The order of the levels of a one-electron model of Nd³⁺

In the continuum in three dimensions, H = −½∇² + V(r) in atomic units, with V(r) = −(4 + 56/(1 + 4(e^(1.4r) − 1)))/r. The parameters are round model values. A level's label starts with its number of radial nodes plus ℓ + 1. In what order do the bound levels come, as 57 spin-½ particles fill them, and how short a proof does each step have?

Bounds are rounded outwards (lower ones down, upper ones up), and each staircase's heights away from the curve that it bounds, sometimes with an extra margin. Gaps between levels come from the printed numbers.

At a fixed energy ε, w = √r times the radial function obeys w″ = Qw in the variable ln r, with Q = (ℓ + ½)² + 2r²(V − ε). By Sturm's theorem its zeros count the sector's levels below ε, and raising Q can only remove zeros. So a staircase above Q can prove that one level is below ε, and a staircase below Q that the next is above. The table lists consecutive levels from a validated integration, leaving out the deepest, with the running number of states. It then gives the gap to the next level, between the middles of their intervals and relative to the lower one's binding energy, a separating ε, and the fewest steps found for the two staircases, with at most 60 each and round radii.

level | E between | states | gap | ε | steps
3d | −36.57 and −36.56 | 28 | 68% | −24 | 8 + 11
4s | −11.84 and −11.83 | 30 | 17% | – | none found
4p | −9.817 and −9.816 | 36 | 37% | −8 | 33 + 17
4d | −6.176 and −6.175 | 46 | 55% | −4 | 14 + 29
5s | −2.810 and −2.809 | 48 | 22% | – | none found
5p | −2.196 and −2.195 | 54 | 13% | – | none found
4f | −1.902 and −1.901 | 68 | 34% | −1.6 | 21 + 17
5d | −1.252 and −1.251 | 78 | 21% | – | none found
6s | −0.9914 and −0.9913 | 80 | 17% | – | none found
6p | −0.8227 and −0.8226 | 86 | – | – | –
In this model the 57 particles leave eleven places free in 4f.

Two of these pairs of staircases are written out below. On a step of height ±k², let a be k times its length in ln r. Then y = w′/w becomes k(y + k tanh a)/(k + y tanh a) for +k², and k(y − k tan a)/(k + y tan a) for −k². A finite first step starts w at y = k, and the last step adds a zero if it's entered with y < −k. A wall is an infinitely high step, which starts w at zero or ends the count. Each row gives the radius where a step ends, its height (proved in interval arithmetic), a, the new y and the zeros so far. The proof itself uses unrounded a and y.

For 3d < −24, Q = 6.25 − 8r + 48r² − 112r/(4e^(1.4r) − 3), and a staircase above Q must give at least one zero:
r | height | a | y | zeros
0.054 | 6.26 | – | 2.502 | 0
0.086 | 1.36 | 0.5427 | 1.493 | 0
0.115 | −0.45 | 0.1949 | 0.9454 | 0
0.15 | −1.61 | 0.3371 | 0.3969 | 0
0.31 | −2.55 | 1.159 | −2.078 | 0
0.42 | 0.17 | 0.1252 | −5.445 | 0
0.73 | 15.92 | 2.206 | 4.672 | 1
∞ | wall | – | – | 1

For 4s > −24, Q = 0.25 − 8r + 48r² − 112r/(4e^(1.4r) − 3), and a staircase below Q must give at most three zeros:
r | height | a | y | zeros
0.00125 | 0.1 | – | 0.3162 | 0
0.0033 | −0.14 | 0.3632 | 0.1317 | 0
0.0061 | −0.46 | 0.4167 | −0.1552 | 0
0.0105 | −0.94 | 0.5265 | −0.7924 | 0
0.0175 | −1.66 | 0.6582 | −3.410 | 0
0.049 | −4.31 | 2.138 | −0.04132 | 1
0.072 | −5.74 | 0.9220 | −3.275 | 1
0.41 | −9.28 | 5.299 | 0.4995 | 3
0.52 | −6.16 | 0.5899 | −1.024 | 3
0.68 | −1.96 | 0.3756 | −2.214 | 3
∞ | 6.66 | – | k ≈ 2.581 | 3

For 4f < −1.6, Q = 12.25 − 8r + 3.2r² − 112r/(4e^(1.4r) − 3), and a staircase above Q must give at least one zero:
r | height | a | y | zeros
0.1 | 12.26 | – | 3.501 | 0
0.15 | 4.49 | 0.8592 | 2.315 | 0
0.19 | 2.44 | 0.3693 | 1.881 | 0
0.23 | 1.26 | 0.2145 | 1.565 | 0
0.265 | 0.36 | 0.08499 | 1.323 | 0
0.3 | −0.25 | 0.06203 | 1.110 | 0
0.34 | −0.74 | 0.1077 | 0.8922 | 0
0.38 | −1.17 | 0.1203 | 0.6924 | 0
0.43 | −1.5 | 0.1514 | 0.4654 | 0
0.49 | −1.79 | 0.1748 | 0.2159 | 0
0.7 | −2 | 0.5044 | −0.5209 | 0
0.79 | −1.8 | 0.1623 | −0.7908 | 0
0.88 | −1.51 | 0.1326 | −1.044 | 0
0.98 | −1.1 | 0.1129 | −1.311 | 0
1.1 | −0.54 | 0.08488 | −1.620 | 0
1.25 | 0.26 | 0.06518 | −2.000 | 0
1.45 | 1.47 | 0.1799 | −2.526 | 0
1.7 | 3.17 | 0.2832 | −3.343 | 0
2.15 | 6.77 | 0.6110 | −6.417 | 0
3.6 | 24.27 | 2.539 | 5.417 | 1
∞ | wall | – | – | 1

For 5d > −1.6, Q = 6.25 − 8r + 3.2r² − 112r/(4e^(1.4r) − 3), and a staircase below Q must give at most two zeros:
r | height | a | y | zeros
0.047 | 1.74 | – | 1.319 | 0
0.065 | 0.47 | 0.2223 | 1.034 | 0
0.08 | −0.45 | 0.1393 | 0.7729 | 0
0.094 | −1.22 | 0.1781 | 0.5098 | 0
0.11 | −1.99 | 0.2217 | 0.1773 | 0
0.125 | −2.64 | 0.2077 | −0.1614 | 0
0.145 | −3.39 | 0.2733 | −0.6945 | 0
0.175 | −4.34 | 0.3918 | −1.803 | 0
0.22 | −5.45 | 0.5342 | −5.865 | 0
1.05 | −8.13 | 4.456 | 2.443 | 2
1.25 | −6.8 | 0.4547 | 0.8016 | 2
1.45 | −5.75 | 0.3559 | −0.07988 | 2
1.7 | −4.54 | 0.3389 | −0.8421 | 2
1.95 | −2.84 | 0.2312 | −1.404 | 2
2.3 | −0.93 | 0.1592 | −2.035 | 2
2.9 | 2.12 | 0.3375 | −2.861 | 2
∞ | 8.54 | – | k ≈ 2.922 | 2